Gap of a frustration-free condensate with 3 modes

N bosons with annihilators a, b, c have the Hamiltonian H/N, where H = 2B₁†B₁ + 2B₂†B₂ + B₃†B₃ + B₄†B₄ and
B₁ = ab − b²
B₂ = ac − bc
B₃ = ac − c²
B₄ = b² − bc
Bound the least nonzero level Δ as N → ∞.

All bounds are rounded outwards (lower ones down, upper ones up). The percentage width comes from the printed bounds.

H is a sum of positive terms hᵢⱼ, one for each pair of particles. On monomials in the creation operators it acts by differentiation, and is an integer matrix. Two particles: H = [[2,0,−4,0,0], [0,3,0,−2,−2], [−2,0,6,−1,0], [0,−2,−2,3,0], [0,−1,0,0,2]] on ab,ac,b²,bc,c²; and H = 0 on any other pair. So a pair term has norm at most 7.867.

Upper bounds. A condensate φ on which every B vanishes has zero energy. Move one boson to an eigenvector of the weighted sum of ∇B∇Bᵀ/|φ|². That state is an eigenstate of H/N up to an error of order 1/√N, so each nonzero eigenvalue x is at least Δ. For example, by amplitudes a:b:c,
1:0:0 has [[0,0,0], [0,2,0], [0,0,3]], x(x − 2)(x − 3) = 0, so Δ ≤ 2.
1:1:1 has [[5,−4,−1], [−4,5,−1], [−1,−1,2]]/3, x(x − 1)(x − 3) = 0, so Δ ≤ 1.

Lower bounds. H² sums products of pair terms that coincide (≥ 0), share one particle (T) or are disjoint (R ≥ 0). If T + tR ≥ κH for n particles and some fixed t, averaging over the n-subsets of N particles gives T + tR(n − 3)/(N − 3) ≥ κH(N − 2)/(n − 2). For large N the left side is at most H², so Δ ≥ κ/(n − 2). For n = 3, κ is the least generalized eigenvalue away from the zero mode. On the class of connected states on which H acts:
a²b,a²c,ab²,abc,ac²,b³,b²c,bc²,c³: H = [[4,0,−4,0,0,0,0,0,0], [0,6,0,−2,−2,0,0,0,0], [−4,0,10,−1,0,−12,0,0,0], [0,−4,−2,8,0,0,−8,−2,0], [0,−2,0,0,8,0,0,−4,−6], [0,0,−4,0,0,18,−2,0,0], [0,0,0,−4,0,−6,12,−2,0], [0,0,0,−1,−4,0,−2,8,0], [0,0,0,0,−2,0,0,0,6]], T = [[8,0,−24,0,0,48,0,0,0], [0,18,0,−16,−18,0,16,12,12], [−24,0,96,−9,0,−240,24,2,0], [0,−32,−18,66,12,60,−100,−14,0], [0,−18,0,6,60,0,4,−40,−54], [16,0,−80,10,0,246,−42,4,0], [0,16,24,−50,4,−126,116,−18,0], [0,12,2,−7,−40,12,−18,50,12], [0,4,0,0,−18,0,0,4,30]], 125κ⁸ − 5388κ⁷ + 89001κ⁶ − 721482κ⁵ + 3047195κ⁴ − 6634320κ³ + 7015983κ² − 3075570κ + 311672 = 0, κ = 0.1410
So Δ ≥ 0.141.

Lower bounds on Δ as n grows. Knabe's version uses only the n-particle gap ε and the pair term's norm, and the other columns are κ/(n − 2):
n | largest matrix | gap ε of H ≥ | Knabe (ε − 7.867)/(n − 2) | t = 0 | t = 1 | t = 100 | seconds
3 | 9 | 1.405 | none | 0.141 | 0.141 | 0.141 | 0.01
4 | 14 | 2.168 | none | 0.192 | 0.250 | 0.893 | 0.02
5 | 20 | 2.986 | none | 0.231 | 0.345 | 0.956 | 0.02
7 | 35 | 4.822 | none | 0.283 | 0.505 | 0.984 | 0.02
10 | 65 | 7.909 | 0.00525 | 0.330 | 0.670 | 0.9922 | 0.03
15 | 135 | 13.06 | 0.399 | 0.368 | 0.795 | 0.9956 | 0.09
25 | 350 | 23.13 | 0.663 | 0.400 | 0.881 | 0.9976 | 0.7

So 0.9976 ≤ Δ ≤ 1, a width of 0.24% of the upper bound. A worst state (uncertified) at n = 25, t = 100 has mean composition 33:33:34%, against 33:33:33% (100% in all before rounding) for the best condensate above.